Order of two Bloch levels at Γ in a tetragonal lattice with space group P4₁22

A particle in the infinite continuum has H = −∇² + V, with

V = 0.2 C₁ + 0.2 C₂
C₁ = sin x sin z − sin y cos z
C₂ = cos x sin y cos z − sin x cos y sin z

The coordinates are the phases bᵢ·r of the cell's reciprocal basis, so ∇² = ∂x² + ∂y² + 0.75∂z², with energies in units of ħ²b₁²/2m. Reciprocal vectors G = (h, j, l) have integer entries, and |G|² = h² + j² + 0.75l².

At Bloch vector k = (0, 0, 0), sector A is even under (x, y, z) → (−x, y, −z) and (−y, −x, −z + π/2). Sector B is odd under (−x, −y, z + π) and (−y, −x, −z + π/2). Bound their lowest levels, E_A and E_B, and Δ = E_B − E_A.

Bounds and percentage ranges are rounded outwards (lower limits down, upper ones up), and each term in a sum's upper bound is rounded up. Percentages, and bounds on Δ for this V, come from the printed numbers.

Term by term V ≥ −(0.2×2 + 0.2×2) = −0.8, and subdividing the cell proves V ≥ v = −0.401.

Sector A has symmetrized waves of kinetic energy 0, 1, 1.75, …, of which three are needed.

function | kinetic energy t | mean square
f₁ = 1 | 0 | 1
f₂ = sin x sin z − sin y cos z | 1.75 | 1/2
f₃ = cos x sin y cos z − sin x cos y sin z | 2.75 | 1/4

C₁f₁ = f₂
C₂f₁ = f₃
Vf₁ = 0.2 f₂ + 0.2 f₃

So f₁ has energy θ = 0, and squared couplings (after normalization) w₂ = 0.2²/2 = 0.02 and w₃ = 0.2²/4 = 0.01. W = V − v is nonnegative with mean 0.401 in f₁, so Cauchy–Schwarz gives W ≥ |Wf₁⟩⟨Wf₁|/⟨f₁, Wf₁⟩ (Aronszajn). This rank-one term lifts the lowest level of −∇² + v from −0.401 to at least E, for any E between that and the next level, 0.599, at which Σ w/(t + v − E) ≤ 0.401²/(E + 0.401) − 0.401. At E = −0.019 the left side is 0.02/1.368 + 0.01/2.368 ≤ 0.0147 + 0.0043 = 0.0190 and the right is at least 0.0199, so E_A ≥ −0.019. V averages 0 in f₂, so f₁ + u f₂ has energy (0.2 u + 0.875 u²)/(1 + 0.5 u²), and u = −0.11 gives E_A ≤ −0.011.

Sector B starts at t = 0.75, 1, 1.75, …, of which seven are needed.

function | t | mean square
g₁ = cos z − sin z | 0.75 | 1
g₂ = sin x + sin y | 1 | 1
g₃ = sin(x + y) | 2 | 1/2
g₄ = sin x sin 2z + sin y sin 2z | 4 | 1/2
g₅ = sin x cos 2z − sin y cos 2z | 4 | 1/2
g₆ = sin(x + y) sin 2z | 5 | 1/4
g₇ = sin(x − y) cos 2z | 5 | 1/4

C₁g₁ = −(1/2) g₂ + (1/2) g₄ + (1/2) g₅
C₂g₁ = (1/2) g₃ − (1/2) g₆ − (1/2) g₇
Vg₁ = −0.1 g₂ + 0.1 g₃ + 0.1 g₄ + 0.1 g₅ − 0.1 g₆ − 0.1 g₇

Here θ = 0.75, and w₂ = 0.1² = 0.01, w₃ = 0.1²/2 = 0.005, w₄ = 0.1²/2 = 0.005, w₅ = 0.1²/2 = 0.005, w₆ = 0.1²/4 = 0.0025 and w₇ = 0.1²/4 = 0.0025. Now W has mean 0.401, and E = 0.56 lies between 0.349 and 0.599. The sum is 0.01/0.039 + 0.005/1.039 + 0.01/3.039 + 0.005/4.039 ≤ 0.257 + 0.005 + 0.004 + 0.002 = 0.268, against 0.401²/0.211 − 0.401 ≥ 0.361, so E_B ≥ 0.56. V averages 0 in g₂, so g₁ + u g₂ has energy (0.75 − 0.2 u + u²)/(1 + u²), and u = 0.35 gives E_B ≤ 0.72.

So far 0.571 ≤ Δ ≤ 0.739, which already puts A lower. Now let P project on a sector's n functions of least kinetic energy, listed above or not. Ritz's upper bound ignores the rest. Schur's lower bound keeps the couplings to them, but lowers V to −0.401 among them. Aronszajn's lowers W = V + 0.401 ≥ 0 to WP(PWP)⁻¹PW, and also bounds the second level, which Temple's inequality needs.

sector | n | Ritz (upper) | Schur | Aronszajn | Temple | (upper − best lower)/splitting | time
A | 1 | 0.000 | −0.019 | −0.019 | −0.051 | 2.6% | 4 ms
A | 3 | −0.0113 | −0.0157 | −0.0156 | −0.0217 | 0.60% | 4 ms
A | 7 | −0.015052 | −0.015089 | −0.015088 | −0.015253 | 0.0050% | 4 ms
A | 17 | −0.01508580 | −0.01508600 | −0.01508600 | −0.01508780 | 2.8×10⁻⁵% | 5 ms
B | 1 | 0.75 | 0.54 | 0.56 | 0.07 | 26% | 4 ms
B | 4 | 0.715 | 0.703 | 0.704 | 0.646 | 1.5% | 4 ms
B | 10 | 0.7074 | 0.7058 | 0.7058 | 0.6878 | 0.22% | 4 ms
B | 23 | 0.7059688 | 0.7059626 | 0.7059627 | 0.7058153 | 0.00085% | 6 ms

Hence 0.72104850 ≤ Δ ≤ 0.72105480, and A is lower. Among all the levels at this k (uncertified), E_A is band 1 and E_B is shared by bands 2 and 3.

First-order perturbation theory gives Δ = 0.75. Second order gives 0 − 0.02/1.75 − 0.01/2.75 ≈ −0.015065 for A, which is provably too high, by about 0.0029% of |Δ|. For B it gives 0.75 − 0.01/0.25 − 0.005/1.25 − 0.01/3.25 − 0.005/4.25 ≈ 0.701747, which is provably too low, by 0.58% to 0.59% of |Δ|.

By Hellmann–Feynman, ⟨C⟩ is a level's slope in that term's amplitude. Every term has mean 0 in f₁ and g₁. The means in the converged states are uncertified, and the last column is proved.

term | mean in state A | in state B | Δ without the term
C₁ | −0.11 | −0.35 | [0.748, 0.749]
C₂ | −0.04 | −0.06 | [0.722, 0.723]